A sum of squares for the Hubbard model on a sawtooth ring of three triangles

The operator cᵢσ removes an electron of spin σ, with nᵢσ = c†ᵢσcᵢσ and nᵢ = nᵢ↑ + nᵢ↓. Summing over both spins, over all sites and over the bonds 1–2, 1–3, 1–5, 1–6, 2–3, 3–4, 3–5, 4–5, 5–6, H = −Σ t(c†ᵢσcⱼσ + h.c.) + Σ U nᵢ↑nᵢ↓. There are N particles. Enclose the lowest eigenvalue E₀ for
  (a) t = 1; U = 2; N = 2
  (b) t = 1; U = 6; N = 2

Bounds are rounded outwards (lower ones down, upper ones up). Unless stated otherwise, percentages come from the rounded numbers as printed.

(a) The aim is to write the energy as a constant plus squares A†A, whose means cannot be negative. H is unchanged by complex conjugation, ↑ ↔ ↓ and the site permutations (1 3 5)(2 4 6) and (1 3)(4 6). Average the ground state over the group that these generate, and write ≃ between operators that then have equal means. Then H ≃ −24c†₁↑c₂↑ − 12c†₁↑c₃↑ + 6n₁↑n₁↓ + 6n₂↑n₂↓. Take
  A₁ = n₃↑ − c†₃↑c₁↑ (a G condition, as squares of one-body operators are called)
    A₁†A₁ = n₁↑ + n₃↑ − n₁↑n₃↑ − (c†₁↑c₃↑ + h.c.) ≃ 2n₁↑ − 2c†₁↑c₃↑ − n₁↑n₃↑
  A₂ = 8n₆↑ − 5c†₆↑c₅↑ (a G condition)
    A₂†A₂ = 25n₅↑ + 64n₆↑ − 25n₅↑n₆↑ − (40c†₅↑c₆↑ + h.c.) ≃ 25n₁↑ + 64n₂↑ − 80c†₁↑c₂↑ − 25n₁↑n₂↑
  (Σn − 2) ≃ −2 + 6n₁↑ + 6n₂↑, whose mean is 0
Let W = 120A₁†A₁ + 6A₂†A₂ − 65(Σn − 2), and compare it with the energy term by term:
operator | coefficient in W | in 20H
c†₁↑c₂↑ | 6·(−80) = −480 | −480
c†₁↑c₃↑ | 120·(−2) = −240 | −240
n₁↑n₁↓ | 0 | 120
n₂↑n₂↓ | 0 | 120
n₁↑ | 120·2 + 6·25 − 65·6 = 0 | 0
n₁↑n₃↑ | 120·(−1) = −120 | 0
n₂↑ | 6·64 − 65·6 = −6 | 0
n₁↑n₂↑ | 6·(−25) = −150 | 0
1 | −65·(−2) = 130 | 0
So 20H ≃ W − 130 + 6n₂↑ + 120n₁↑n₁↓ + 150n₁↑n₂↑ + 120n₁↑n₃↑ + 120n₂↑n₂↓. As ⟨W⟩ ≥ 0 and products of n's have means in [0, 1] and the other terms in [−½, ½], E₀ ≥ −13/2 = −6.5.

For an upper bound, fill the orbital (3, 2, 3, 2, 3, 2) with both spins. Then γᵢⱼ = ⟨c†ᵢcⱼ⟩ for one spin is the sum of vᵢvⱼ/|v|² over the orbitals v, so γ₁₁ = γ₃₃ = γ₅₅ = γ₁₃ = γ₁₅ = γ₃₅ = 3/13, γ₂₂ = γ₄₄ = γ₆₆ = 4/39, γ₁₂ = γ₁₆ = γ₂₃ = γ₃₄ = γ₄₅ = γ₅₆ = 2/13. By Wick's theorem, ⟨nᵢnⱼ⟩ = γᵢᵢγⱼⱼ − γᵢⱼ², without the last term for opposite spins, so ⟨n₁↑n₁↓⟩ = ⟨n₃↑n₃↓⟩ = ⟨n₅↑n₅↓⟩ = 9/169, ⟨n₂↑n₂↓⟩ = ⟨n₄↑n₄↓⟩ = ⟨n₆↑n₆↓⟩ = 16/1521. This gives −24·(2/13) − 12·(3/13) = −84/13 from the hopping and 6·(9/169) + 6·(16/1521) = 194/507 from the interaction. So ⟨H⟩ = −3082/507 ≤ −6.0788.

Hence −6.5 ≤ E₀ ≤ −6.0788, a gap of 6.5% of the energy that the trial state gains by hopping (6.462). Numerically (uncertified) E₀ ≈ −6.1455, so the lower bound has 84% of the slack. Of the unrounded lower bound's slack in the ground state, in shares rounded to add up, the squares in turn hold 9%, 8%, and the leftover terms 83%.

(b) Average as before. Then H ≃ −24c†₁↑c₂↑ − 12c†₁↑c₃↑ + 18n₁↑n₁↓ + 18n₂↑n₂↓. Take
  A₁ = 8n₄↓ − 5c†₄↓c₅↓ (a G condition)
    A₁†A₁ = 64n₄↓ + 25n₅↓ − 25n₄↓n₅↓ − (40c†₄↓c₅↓ + h.c.) ≃ 25n₁↑ + 64n₂↑ − 80c†₁↑c₂↑ − 25n₁↑n₂↑
  A₂ = n₅↓ − c†₅↓c₁↓ (a G condition)
    A₂†A₂ = n₁↓ + n₅↓ − n₁↓n₅↓ − (c†₁↓c₅↓ + h.c.) ≃ 2n₁↑ − 2c†₁↑c₃↑ − n₁↑n₃↑
  (Σn − 2) ≃ −2 + 6n₁↑ + 6n₂↑, whose mean is 0
Let W = 6A₁†A₁ + 120A₂†A₂ − 65(Σn − 2):
operator | in W | in 20H
c†₁↑c₂↑ | 6·(−80) = −480 | −480
c†₁↑c₃↑ | 120·(−2) = −240 | −240
n₁↑n₁↓ | 0 | 360
n₂↑n₂↓ | 0 | 360
n₂↑ | 6·64 − 65·6 = −6 | 0
n₁↑ | 6·25 + 120·2 − 65·6 = 0 | 0
n₁↑n₂↑ | 6·(−25) = −150 | 0
n₁↑n₃↑ | 120·(−1) = −120 | 0
1 | −65·(−2) = 130 | 0
So 20H ≃ W − 130 + 6n₂↑ + 360n₁↑n₁↓ + 150n₁↑n₂↑ + 120n₁↑n₃↑ + 360n₂↑n₂↓. Thus E₀ ≥ −13/2 = −6.5.

For an upper bound, fill the orbital (3, 2, 3, 2, 3, 2) with both spins. Then γ₁₁ = γ₃₃ = γ₅₅ = γ₁₃ = γ₁₅ = γ₃₅ = 3/13, γ₂₂ = γ₄₄ = γ₆₆ = 4/39, γ₁₂ = γ₁₆ = γ₂₃ = γ₃₄ = γ₄₅ = γ₅₆ = 2/13. By Wick's theorem, ⟨n₁↑n₁↓⟩ = ⟨n₃↑n₃↓⟩ = ⟨n₅↑n₅↓⟩ = 9/169, ⟨n₂↑n₂↓⟩ = ⟨n₄↑n₄↓⟩ = ⟨n₆↑n₆↓⟩ = 16/1521. This gives −24·(2/13) − 12·(3/13) = −84/13 from the hopping and 18·(9/169) + 18·(16/1521) = 194/169 from the interaction. So ⟨H⟩ = −898/169 ≤ −5.3136.

Hence −6.5 ≤ E₀ ≤ −5.3136, a gap of 18% of the energy that the trial state gains by hopping (6.462). Numerically E₀ ≈ −5.7727, so the lower bound has 61% of the slack. The squares hold 20%, 22%, and the leftover terms 58%.